Driven Jaynes–Cummings model with a Kerr term: lowest level of a sector

A doublet (σz = ±1, σ₊ = σ₋† = |↑⟩⟨↓|) couples to an untruncated oscillator a. In units of a's quantum,
H = a†a + 2.5σz + 0.02a†²a² + (aσ₊ + a†σ₋) + 0.25(σ₊ + σ₋).
Enclose the lowest energy E among the states that H connects to |0,↓⟩ (no quanta).

Bounds are rounded outwards (lower ones down, upper ones up). Gaps, misses and percentage errors come from the printed numbers.

aσ₊ annihilates |0,↓⟩, and σ₊ and a†σ₋ alternately generate |0,↓⟩, |0,↑⟩, |1,↓⟩, |1,↑⟩, |2,↓⟩, …. In this chain d(n) = ⟨n|H|n⟩ and β(n) = ⟨n−1|H|n⟩², counting sites from 0.
|j,↓⟩: d(2j) = 0.02j² + 0.98j − 2.5, β(2j) = j.
|j,↑⟩: d(2j+1) = 0.02j² + 0.98j + 2.5, β(2j+1) = 0.0625.
Thus d = −2.5, 2.5, −1.5, 3.5, −0.46, 4.54, 0.62, 5.62, … and β = 0, 0.0625, 1, 0.0625, 2, 0.0625, 3, 0.0625, ….

For any weight q > 0, a link can lower the energy by at most qψ(n)² + (β/q)ψ(n−1)², by a completed square. So H ≥ diag R, with R(n) = d(n) − q(n) − β(n+1)/q(n+1) and q(0) = 0. The weights q(2j) = j and q(2j+1) = 2.5 give
R(2j) = 0.02j² + 0.98j − 2.5 − j − 0.025 = 0.02j² − 0.02j − 2.525,
R(2j+1) = 0.02j² + 0.98j + 2.5 − 2.5 − 1 = 0.02j² + 0.98j − 1.
So R = −2.525, −1, −2.525, 0, −2.485, … and E ≥ R(0) = −2.525.

Now keep sites 0 to 3 exact. For the tail, q(2j) = 0.8j and q(2j+1) = 2.5 give
R(2j) = 0.02j² + 0.98j − 2.5 − 0.8j − 0.025 = 0.02j² + 0.18j − 2.525,
R(2j+1) = 0.02j² + 0.98j + 2.5 − 2.5 − 1.25 = 0.02j² + 0.98j − 1.25.
Beyond site 3, R(n) ≥ R(4) = −2.085 ≥ x = −2.5157, so there the pivots of H − x, eliminated inwards by p(n) = d(n) − x − β(n+1)/p(n+1), are at least q(n). From q(4) = 1.6, rounding down:
p(3): 6.0157 − 2/1.6 → 4.7657
p(2): 1.0157 − 0.0625/4.7657 → 1.0025
p(1): 5.0157 − 1/1.0025 → 4.0181
p(0): 0.0157 − 0.0625/4.0181 → 0.0001
All are positive, so E ≥ −2.5157. The state ψ = (50, −3, 3) has Σψ² = 2518 and Σdψ² = −6250 + 22.5 − 13.5 = −6241, and the links subtract 2(150√0.0625 + 9√1) ≥ 93, so ⟨H⟩ ≤ (−6241 − 93)/2518 ≤ −2.5154.

The coupling lowers the level by S = d(0) − E ≈ 0.0156. Each row is a separate certificate, whose pivots keep more digits than the worked ones.
last site kept | lower (pivots) | upper (chain cut there) | gap/S | time
1 | −2.5166 | −2.5124 | 0.27 | 3 ms
2 | −2.515602 | −2.515505 | 0.0062 | 3 ms
3 | −2.515556 | −2.515544 | 7.7e-4 | 3 ms
4 | −2.51555241 | −2.51555229 | 7.7e-6 | 3 ms
5 | −2.5155523404 | −2.5155523318 | 5.5e-7 | 3 ms

The bound −2.525 misses by 61% of S, of which 62% is ⟨R⟩ − R(0) and 38% the dropped squares. Uncertified, ⟨a†a⟩ ≈ 0.00383 and ⟨σz⟩ ≈ −0.992.

Second-order perturbation theory about site 0 gives −2.5 − 0.0625/5 ≈ −2.51250, which is too high by 20% of S. Fourth order adds (0.0625/5²)(0.0625/5 − 1/1) ≈ −0.00247, and the sum, −2.51497, is too high by 3.7% of S.

With the couplings scaled by λ, new round weights, and the miss and S taken from each row's upper bound:
λ | bound from the least R | E | its miss/S
0.25 | −2.503125 | [−2.500792, −2.500791] | 295%
0.5 | −2.50625 | [−2.50329, −2.50328] | 91%
1.5 | −2.55625 | [−2.54971, −2.54970] | 13%
2 | −2.7500 | [−2.6737, −2.6736] | 44%
3 | −5.08 | [−3.69, −3.68] | 119%